Classical spins with Kitaev and off-diagonal terms on the pyrochlore lattice, with J₁, K₁ and Γ₁

The infinite pyrochlore lattice has sites (0,0,0), (1,1,0), (1,0,1), (0,1,1), repeated with periods (2,2,0), (2,0,2) and (0,2,2), with metric R² = x² + y² + z². Each site has a classical unit vector S in three dimensions, and each pair of class 1 has the energy J₁ S·S′ + K₁ S_γS′_γ − Γ₁ n_αn_β(S_αS′_β + S_βS′_α). For the separation (x, y, z) from S to S′, n is the shortest integer vector along it, γ is the axis on which n vanishes, and α, β are the axes on which n is not zero.

class | R² | example | pairs per site
1 | 2 | (0,0,0) to (1,1,0) | 3

Bound the ground-state energy per site, E₀, for (J₁, K₁, Γ₁) = (1, 6, 6), (5, 6, −5), (−5, 3, −6) and (3, 5, 3).

Decimal bounds are rounded outwards (lower ones down, upper ones up). Gaps come from the printed bounds.

The Luttinger–Tisza method relaxes |S| = 1 on every site to ⟨|S|²⟩ = 1 on average. The energy is then a quadratic form in Fourier modes, so E₀ ≥ min λ(k), where λ is the lowest eigenvalue of Λ = ½ Σ M e^(ik·r), summed over the separations r from one sublattice to another, with M the matrix of a bond S·MS′. Here k·r = ux + vy + wz, and the sublattices are those of (0,0,0), (0,1,1), (1,0,1) and (1,1,0). The nonzero upper entries are
Λ(1x,2x) = J₁ cos(v+w) + K₁ cos(v+w)
Λ(1x,3x) = Λ(1z,3z) = J₁ cos(u+w)
Λ(1x,3z) = Λ(1z,3x) = −Γ₁ cos(u+w)
Λ(1x,4x) = Λ(1y,4y) = J₁ cos(u+v)
Λ(1x,4y) = Λ(1y,4x) = −Γ₁ cos(u+v)
Λ(1y,2y) = Λ(1z,2z) = J₁ cos(v+w)
Λ(1y,2z) = Λ(1z,2y) = −Γ₁ cos(v+w)
Λ(1y,3y) = J₁ cos(u+w) + K₁ cos(u+w)
Λ(1z,4z) = J₁ cos(u+v) + K₁ cos(u+v)
Λ(2x,3x) = Λ(2y,3y) = J₁ cos(u−v)
Λ(2x,3y) = Λ(2y,3x) = Γ₁ cos(u−v)
Λ(2x,4x) = Λ(2z,4z) = J₁ cos(u−w)
Λ(2x,4z) = Λ(2z,4x) = Γ₁ cos(u−w)
Λ(2y,4y) = J₁ cos(u−w) + K₁ cos(u−w)
Λ(2z,3z) = J₁ cos(u−v) + K₁ cos(u−v)
Λ(3x,4x) = J₁ cos(v−w) + K₁ cos(v−w)
Λ(3y,4y) = Λ(3z,4z) = J₁ cos(v−w)
Λ(3y,4z) = Λ(3z,4y) = Γ₁ cos(v−w)

Symmetric points of the zone, with some exact eigenvalues, are:
k₁ = (0°, 0°, 0°): −J₁ − K₁ − Γ₁ (×3), K₁ − J₁ − Γ₁ (×2), K₁ + 2Γ₁ − J₁, and six more
k₂ = (90°, 0°, 0°): −J₁ − Γ₁ (×2), −J₁ − K₁ (×2), J₁ − Γ₁ (×2), Γ₁ − J₁ (×2), J₁ + K₁ (×2), J₁ + Γ₁ (×2)
k₃ = (90°, 45°, 0°)
k₄ = (45°, 45°, 45°): −J₁ − K₁ − Γ₁, 0 (×3), and eight more

For (1, 6, 6), the largest singular value of M is 7 in class 1, so term by term E₀ ≥ −3·7 = −21.
In floating point, λ = −13, −7, −9.1197, −13 at the symmetric points. The least found is −13, at k₁ and k₄. A grid of N steps along each reciprocal period misses at most B(2π/N)²/8, where B sums bounds on Λ's second derivatives in those phases. With B = 63/4, the grids N = 8, 64, 256 (refined only where needed, in interval arithmetic) each have the least λ = −13, and so prove E₀ ≥ −14.3, −13.019, −13.0012, in 30 s.
Coplanar spins with periods (2,2,0), (2,0,2), (0,2,2), pointing along [0,1,−1] at (0,0,0); [0,1,1] at (1,1,0); [0,−1,−1] at (1,0,1); [0,−1,1] at (0,1,1), have energies per site, coupling by coupling, of (−1, −6, −6) and E = −13. So −13.0012 ≤ E₀ ≤ −13. Relative to the size of the upper bound, the gaps were 62% (terms) and 0.0092% (Luttinger–Tisza, all from the grid and rounding).

For (5, 6, −5), the largest singular value of M is 11 in class 1, so term by term E₀ ≥ −3·11 = −33.
Here λ = −17.3053, −11, −12.0140, −14.2456 at the symmetric points. The least found is −17.3053, at k₁. With B = 93/4, the grids N = 8, 64, 8192 each have the least λ = −17.3053, and so prove E₀ ≥ −19.1, −17.334, −17.3054, in 2 s.
Noncoplanar spins with periods (2,2,0), (2,0,2), (0,2,2), pointing along [−363,1391,1391] at (0,0,0); [−363,1391,−1391] at (1,1,0); [−363,−1391,1391] at (1,0,1); [−363,−1391,−1391] at (0,1,1), have energies (−4.3414, −5.6048, −7.3591) and E ≤ −17.3053. So −17.3054 ≤ E₀ ≤ −17.3053. The gaps were 91% (terms) and 0.00058% (Luttinger–Tisza, all from the grid and rounding).

For (−5, 3, −6), the largest singular value of M is 11 in class 1, so term by term E₀ ≥ −3·11 = −33.
Here λ = −17.3808, −11, −10.3683, −17.3485 at the symmetric points. The least found is −17.3808, at k₁. With B = 18, the grids N = 8, 64, 8192 each have the least λ = −17.3808, and so prove E₀ ≥ −18.8, −17.403, −17.3809, in 20 s.
Noncoplanar spins with periods (2,2,0), (2,0,2), (0,2,2), pointing along [1689,−757,−757] at (0,0,0); [1689,−757,757] at (1,1,0); [1689,757,−757] at (1,0,1); [1689,757,757] at (0,1,1), have energies (−9.26782, 1.28035, −9.39336) and E ≤ −17.3808. So −17.3809 ≤ E₀ ≤ −17.3808. The gaps were 90% (terms) and 0.00058% (Luttinger–Tisza, all from the grid and rounding).

For (3, 5, 3), the largest singular value of M is 8 in class 1, so term by term E₀ ≥ −3·8 = −24.
Here λ = −11, −8, −7.8316, −11 at the symmetric points. The least found is −11, at k₁ and k₄. With B = 15, the grids N = 8, 64, 256 each have the least λ = −11, and so prove E₀ ≥ −12.2, −11.019, −11.0012, in 30 s.
Coplanar spins with periods (2,2,0), (2,0,2), (0,2,2), pointing along [0,−1,1] at (0,0,0); [0,−1,−1] at (1,1,0); [0,1,1] at (1,0,1); [0,1,−1] at (0,1,1), have energies (−3, −5, −3) and E = −11. So −11.0012 ≤ E₀ ≤ −11. The gaps were 118% (terms) and 0.011% (Luttinger–Tisza, all from the grid and rounding).